Delsarte–Yudin bounds for 12 axes on ℝP² with the frame potential (1 − r²)⁶

N = 12 undirected axes in ℝ³ act as classical particles. Two at an angle θ have the distance r = sin θ. The energy E sums (1 − r²)⁶ over all 66 pairs, and E₀ is its minimum.

Bounds are rounded outwards (lower ones down, upper ones up). Gaps come from the printed bounds, and shares of the gap are rounded so that they add up.

With t = cos²θ, a pair has f(t) = t⁶. The zonal polynomials of ℝP² are P₁ = (3t − 1)/2, P₂ = (35t² − 30t + 3)/8, P₃ = (231t³ − 315t² + 105t − 5)/16, P₄ = (6435t⁴ − 12012t³ + 6930t² − 1260t + 35)/128, … By the addition theorem, each structure factor S_k = 1 + (1/6) Σ_pairs P_k(t) is a sum of squares. For h = Σ c_k P_k,
E = 72 c₀ − 6 h(1) + Σ_pairs (f − h) + 6 Σ_(k≥1) c_k S_k,
so E₀ ≥ 72 c₀ − 6 h(1) if h ≤ f and c₁, c₂, … ≥ 0.

Where should h touch f? The uniform moments are ⟨t^j⟩ = 1/3, 1/5, 1/7, 1/9, … If S₁ to S_m vanished, a particle's 11 partners would have Σ t^j = 12⟨t^j⟩ − 1 = 3, 7/5, 5/7, 1/3, … up to j = m. Rule m, the Gauss or Radau quadrature for these sums, puts w partners at each root t of a polynomial. As f's derivatives are nonnegative, its Hermite interpolant there is an h ≤ f. Each has c_k ≥ 0, and proves E₀ ≥ 6 Σ w f. The last column is the rule's own 1 + Σ w P_(m+1)(t), which no real configuration can make negative. All entries are calculated from the unrounded t and w.
m | polynomial | t (w) | f(t) | lower bound | S_(m+1)
1 | 11t − 3 | 3/11 (11) | 0.0004115 | 0.027 | −2.5
2 | t(15t − 7) | 0 (4.57), 7/15 (6.43) | 0, 0.01033 | 0.398 | −0.88
3 | 35t² − 20t + 1 | 0.055 (5.81), 0.516 (5.19) | 2.880×10⁻⁸, 0.01889 | 0.5882 | 1.8
At m = 4, the rule has a root outside (0, 1). Rule 3 has S₅ = 3.0, S₆ = −1.5, S₇ = 1.4, S₈ = 1.1, S₉ = 2.1.

For an explicit h of degree 3, round the nodes to 0.05, 0.05, 0.5, 0.5 (doubled where h is tangent). Calculated unrounded and shown to 5 decimals (or to one digit where that would give 0), f's divided differences are
order 0: 2×10⁻⁸, 2×10⁻⁸, 0.01563, 0.01563
order 1: 2×10⁻⁶, 0.03472, 0.1875
order 2: 0.07716, 0.33951
order 3: 0.583
h = 2×10⁻⁸ + (2×10⁻⁶)(t − 0.05) + 0.07716(t − 0.05)² + 0.583(t − 0.05)²(t − 0.5)
= −0.00054 + 0.02289t − 0.27264t² + 0.583t³
= 0.03585 + 0.13709 P₁ + 0.1194 P₂ + 0.04038 P₃.
Here f − h = (t − 0.05)²(t − 0.5)² f⁽⁴⁾(ξ)/24 ≥ 0, h(1) = 0.3327 and E₀ ≥ 0.58.

Rule 3 violates S₆ ≥ 0. Linear programs go further, with h ≤ f proved in interval arithmetic.
degree | k > 3 held at S_k ≈ 0 | nearest shells t (w) with w ≥ 0.01, uncertified | lower bound | next S_k ≤ −0.002 (k ≤ 16) | seconds
6 | 6 | 0 (2.23), 0.106 (3.82), 0.523 (4.96) | 0.6094 | S₇ = −0.40 | 0.06
7 | 6, 7 | 0.019 (3.58), 0.147 (2.55), 0.526 (4.86) | 0.6153 | S₁₀ = −0.33 | 0.07
10 | 6, 7, 10 | 0.034 (2.81), 0.155 (2.26), 0.526 (4.86) | 0.6156 | S₁₅ = −0.61 | 0.06
15 | 6, 7, 10, 15 | 0.05 (1.77), 0.158 (2.14), 0.526 (4.85) | 0.6156 | – | 0.07

The best of 1000 numerical descents has, numerically, the point group D4h and 3 kinds of site (4 + 4 + 4). Its pairs lie at t = 2×10⁻⁵ (×8), 0.012 (×4), 0.021 (×4), 0.033 (×4), 0.082 (×8), 0.241 (×8), 0.254 (×2), 0.430 (×8), 0.505 (×2), 0.552 (×8), 0.565 (×4), 0.573 (×4), 0.610 (×2), where f = <10⁻¹², 3×10⁻¹², 8×10⁻¹¹, 1×10⁻⁹, 3.136×10⁻⁷, 0.0001967, 0.0002659, 0.006311, 0.01656, 0.02831, 0.03259, 0.03553, 0.05128 (at the unrounded t). Its verified energy gives 0.6156 ≤ E₀ ≤ 0.6873. Relative to the upper bound, the gap is 96% at degree 1, 42% at 2, 14% at 3, 11% at 6, 10% at 7, 10% at 10 and 10% at 15.

Of the remaining gap of 0.0717, Σ (f − h) supplies 31.4% (all shares are uncertified, and from unrounded values). Here the trial's pairs are assigned to the relaxed optimum's nearest shell in t:
r | partners, relaxed | partners, trial | share of gap
0.689 | 4.85 | 4.67 | 29.0%
0.918 | 2.14 | 1.67 | 2.4%
0.975 | 1.77 | 2 | under 0.1%
0.995 | 2.23 | 2.67 | under 0.1%
The S_k supply 68.6%, with 1.6% from those that the next table leaves out. Forbidding P_k at degree 15 adds the last column to the relative gap. A 0 means zero within the solvers' tolerance.
k | c_k | relaxed S_k | trial S_k | share of gap | loss
1 | 0.151 | 0 | 0.00011 | 0.2% | 90%
2 | 0.132 | 0 | 0.012 | 13.6% | 77%
3 | 0.0479 | 0 | 0.020 | 8.2% | 31%
4 | 0 | 2.0 | 2.2 | 0% | 0
5 | 0 | 2.2 | 1.4 | 0% | 0
6 | 0.00642 | 0 | 0.66 | 35.6% | 3.5%
7 | 0.00332 | 0 | 0.34 | 9.4% | 0.79%

No slack term can exceed the gap, so a ground state has every r ≥ 0.47 (by interval bounds on the last f − h; the trial's least is 0.625) and S₁ ≤ 0.0717/(6c₁) ≤ 0.080.